Casimir bounds for Ni₆Cr₄Cu₂ as a 12-site fragment of the face-centred cubic lattice

Sites 1, 4, 8, 11 are Cr³⁺ (s = 3/2); sites 2, 3, 5, 6, 10, 12 are Ni²⁺ (s = 1); sites 7, 9 are Cu²⁺ (s = 1/2). H = Σ J Sᵢ·Sⱼ over 26 bonds (model values, cm⁻¹):
J = 60 on 2–7, 3–9, 5–7, 6–9, 7–10, 9–12
J = 20 on 1–2, 1–3, 1–5, 1–6, 2–8, 3–8, 4–5, 4–6, 5–8, 5–11, 6–8, 6–11
J = 16 on 1–4, 1–8, 4–11, 8–11
J = 8 on 2–5, 3–6, 5–10, 6–12
Bound E₀, the lowest of its 746,496 energies, by splitting H into solvable pieces.

Bounds are rounded outwards (lower ones down, upper ones up). Gaps, the slack and its shares come from the printed numbers.

If H is a sum of pieces, E₀ is at least the sum of their lowest eigenvalues. S(A) sums the spins on the sites A, so S(A)² = Σ s(s+1) + 2Σ Sᵢ·Sⱼ. Two such spins of sizes a and b, coupled to c (written a ⊗ b → c), have S(A)·S(B) = [c(c+1) − a(a+1) − b(b+1)]/2. Images are under the 4 symmetries generated by (2 3)(5 6)(7 9)(10 12) and (1 8)(4 11).

Minimizing each bond, E₀ ≥ −12×20×1×(3/2 + 1) − 4×16×(3/2)×(3/2 + 1) − 4×8×1×(1 + 1) − 6×60×(1/2)×(1 + 1) = −1264. That would need S₁·S(2…6,8) = −4×2.5 − 2×3.75 = −17.5, below its minimum −12.

A star is a site with some of its neighbours. A linear program shares the couplings among stars:
  8 S₅·S(1,2,4,7,8,10,11) ≥ −8×1×(17/2 + 1) = −76; likewise S₆·S(1,3,4,8,9,11,12)
  8 S₁·S(2…6,8) ≥ −8×(3/2)×(7 + 1) = −96; likewise S₈·S(1,2,3,5,6,11)
  4 S₅·S(1,4,7,8,11) ≥ −4×1×(13/2 + 1) = −30; likewise S₆·S(1,4,8,9,11)
  8 S₄·S(1,5,6,11) ≥ −8×(3/2)×(5 + 1) = −72; likewise S₁₁·S(4,5,6,8)
  48 S₇·S(2,5,10) ≥ −48×(1/2)×(3 + 1) = −96; likewise S₉·S(3,6,12)
  12 S₂·S(1,8) ≥ −12×1×(3 + 1) = −48; likewise S₃·S(1,8)
  12 S₇·S(2,10) ≥ −12×(1/2)×(2 + 1) = −18; likewise S₉·S(3,12)
Pairs in several pieces get their full J: 12 + 8 = 20 on 1–2; 2×8 = 16 on 1–4, 1–8, 4–11; 2×8 + 4 = 20 on 1–5, 4–5; 48 + 12 = 60 on 2–7, 7–10; 48 + 8 + 4 = 60 on 5–7 (and pairs equivalent by symmetry). So E₀ ≥ −2×76 − 2×96 − 2×30 − 2×72 − 2×96 − 2×48 − 2×18 = −872. No weights do better: ⟨Sᵢ·Sⱼ⟩ = −2 on 1–2; −2.25 on 1–4, 1–8; −1.75 on 1–5, 4–5; −1 on 2–5, 5–10, 7–10; −0.5 on 2–7, 5–7; −3.25 on 4–11 (and images) obeys all such inequalities at this energy. But it makes S(1,2,5,8)² = 11.5 + 2×(−2×2 − 2×1.75 − 2.25 − 1) = −10, below its minimum 0.

Adding triangles and tetrahedra:
  4 S₅·S(1,4,8,11) ≥ −4×1×(6 + 1) = −28; likewise S₆·S(1,4,8,11)
  4 S(1,2,5,8)² ≥ 0; likewise S(1,3,6,8)²
  12 S₂·S(1,7,8) ≥ −12×1×(7/2 + 1) = −54; likewise S₃·S(1,8,9)
  48 S₇·S(2,5,10) ≥ −48×(1/2)×(3 + 1) = −96; likewise S₉·S(3,6,12)
  4 S(1,4,5)² ≥ 0; likewise S(1,4,6)², S(5,8,11)² and S(6,8,11)²
  4 S(4,5,11)² ≥ 0; likewise S(4,6,11)²
  4 S(5,7,10)² ≥ 4×(1/2)×(3/2) = 3; likewise S(6,9,12)²
  4 S₇·S(5,10) ≥ −4×(1/2)×(2 + 1) = −6; likewise S₉·S(6,12)
Pairs in several pieces get their full J: 12 + 8 = 20 on 1–2; 2×8 = 16 on 1–4, 1–8, 4–11; 2×8 + 4 = 20 on 1–5, 4–5; 48 + 12 = 60 on 2–7; 48 + 8 + 4 = 60 on 5–7, 7–10 (and pairs equivalent by symmetry). Subtract the squares' s(s+1) terms, 56×2 + 64×3.75 + 8×0.75 = 358. So E₀ ≥ −2×28 − 2×54 − 2×96 + 2×3 − 2×6 − 358 = −720. Bicliques such as S(1,8)·S(2,3,5,6) gain nothing.

S(A)², S(B)² and S(A)·S(B) commute, so mixed pieces are solvable too, bonded or not:
  13 S₁·S(2…6,8) + 3 S(2…6,8)² is least at 3/2 ⊗ 3 → 3/2: 13×(−6) + 3×12 = −42 [2 images]
  S(1,8)·S(2,3,5,6) + S(1,8)² − 3 S(2,3,5,6)² is least at 2 ⊗ 4 → 2: (−10) + 6 − 3×20 = −64
  −6 S(2,3)·S(4,5,6,11) − 3 S(2,3)² + 5 S(4,5,6,11)² is least at 2 ⊗ 1 → 3: −6×2 − 3×6 + 5×2 = −20
  4 S(4,11)·S(5,6) + 3 S(4,11)² − 8 S(5,6)² is least at 2 ⊗ 2 → 0: 4×(−6) + 3×6 − 8×6 = −54
  60 S₇·S(2,5,10) + 4 S(2,5,10)² is least at 1/2 ⊗ 3 → 5/2: 60×(−2) + 4×12 = −72 [2 images]
  −6 S₁·S(8,11) + 1.5 S(8,11)² is least at 3/2 ⊗ 3 → 9/2: −6×4.5 + 1.5×12 = −9 [2 images]
  −8 S₂·S₁₀ ≥ −8×1×1 = −8; likewise S₃·S₁₂
Pairs in several pieces get their full J: 13 + 6 + 1 = 20 on 1–2, 1–5; 13 + 3 = 16 on 1–4; 2×13 + 2 − 2×6 = 16 on 1–8; 6 − 6 = 0 on 1–11, 2–4; 2×6 − 2×6 = 0 on 2–3, 2–6; 8 + 2×6 − 2×6 = 8 on 2–5; 8 − 8 = 0 on 2–10; 10 + 6 + 4 = 20 on 4–5; 10 + 6 = 16 on 4–11; 10 + 2×6 − 6 − 16 = 0 on 5–6 (and pairs equivalent by symmetry). Subtract the squares' s(s+1) terms, 36×3.75 + 24×2 = 183. So E₀ ≥ −2×42 − 64 − 20 − 54 − 2×72 − 2×9 − 2×8 − 183 = −583.

Any state's mean energy bounds E₀ from above. A collinear state with 2…6, 10, 12 down frustrates 1–8, 2–5, 3–6, 4–5, 4–6, 5–10, 6–12, 8–11 and gives −2×36 − 16×30 + 4×8 + 2×30 + 2×36 = −388. In a coupled state Sᵢ acts as gᵢS(A) (projection theorem), with g = 1 at first. Joining A to B adds the energy K times the product S(A)·S(B), where K = Σ J gᵢgⱼ over the bonds between them:
  Align S(1,11) to 3: g = 1/2.
  Align S(2,5,10) to 3: g = 1/3, inner bonds 2×8×1 = 16.
  Align S(3,6,12) to 3: g = 1/3, inner bonds 2×8×1 = 16.
  Align S(4,8) to 3: g = 1/2.
  S(3,6,12) with S₉, 3 ⊗ 1/2 → 5/2: product (8.75 − 12 − 0.75)/2 = −2, K = 3×60×(1/3) = 60, energy −120; g scales by (12 − 2)/8.75 = 8/7 and −1/7.
  S(2,5,10) with S₇, 3 ⊗ 1/2 → 5/2: product (8.75 − 12 − 0.75)/2 = −2, K = 3×60×(1/3) = 60, energy −120; g scales by (12 − 2)/8.75 = 8/7 and −1/7.
  S(2,5,7,10) with S(3,6,9,12), 5/2 ⊗ 5/2 → 5: product (30 − 8.75 − 8.75)/2 = 6.25, K = 0, energy 0; g scales by 1/2 and 1/2.
  S(1,11) with S(4,8), 3 ⊗ 3 → 4: product (20 − 12 − 12)/2 = −2, K = 4×16×(1/2)×(1/2) = 16, energy −32; g scales by 1/2 and 1/2.
  S(1,4,8,11) with S(2,3,5,6,7,9,10,12), 4 ⊗ 5 → 1: product (2 − 20 − 30)/2 = −24, K = 12×20×(4/21)×(1/4) = 80/7, energy −1920/7.
So E₀ ≤ 2×16 − 2×120 − 32 − 1920/7 = −3600/7, with S = 1.

method | certified E₀ | relative gap to −547.47
26 bonds | ≥ −1264.00 | 131%
+ 408 stars | ≥ −872.00 | 59%
+ 20 triangles and tetrahedra | ≥ −720.00 | 32%
+ 60 bicliques | ≥ −720.00 | 32%
11 pieces as above | ≥ −583.00 | 6.5%
best mixed pieces found on pairs, ≤ 6 connected sites, stars or bicliques (0.6 s) | ≥ −581.27 | 6.2%
SDP, ⟨O†O⟩ ≥ 0 for O linear in the spins (28 moments, <0.1 s) | ≥ −868.35 | 59%
SDP, O quadratic (687 moments, 0.8 s) | ≥ −555.46 | 1.5%
collinear | ≤ −388.00 | 29%
coupled | ≤ −514.28 | 6.1%
matrix-product state (80 multiplets kept, S = 2, 2 s) | ≤ −547.47 | 0

Uncertified ⟨Sᵢ·Sⱼ⟩, averaged over images, in the matrix-product state (coupled state in brackets): −1.49 (−1.14) on 1–2, −1.23 (−0.50) on 1–4, −1.46 (−1.14) on 1–5, 0.69 (−0.50) on 1–8, 0.97 (1.00) on 2–5, −0.65 (−0.67) on 2–7, −0.40 (−1.14) on 4–5, −2.99 (−0.50) on 4–11, −0.61 (−0.67) on 5–7, 0.82 (1.00) on 5–10, −0.68 (−0.67) on 7–10. The last split's slack, −547.47 + 583 = 35.53, divides among its pieces by how far their means in that state (from unrounded correlations) exceed their minima:
piece | mean | minimum | share with images
13 S₁·S(2…6,8) + 3 S(2…6,8)² | −37.1 | −42 | 28%
−6 S(2,3)·S(4,5,6,11) − 3 S(2,3)² + 5 S(4,5,6,11)² | −12.6 | −20 | 21%
−6 S₁·S(8,11) + 1.5 S(8,11)² | −6.3 | −9 | 15%
4 S(4,11)·S(5,6) + 3 S(4,11)² − 8 S(5,6)² | −49.0 | −54 | 14%
S(1,8)·S(2,3,5,6) + S(1,8)² − 3 S(2,3,5,6)² | −60.9 | −64 | 9%
60 S₇·S(2,5,10) + 4 S(2,5,10)² | −70.6 | −72 | 8%
−8 S₂·S₁₀ | −7.05 | −8 | 5%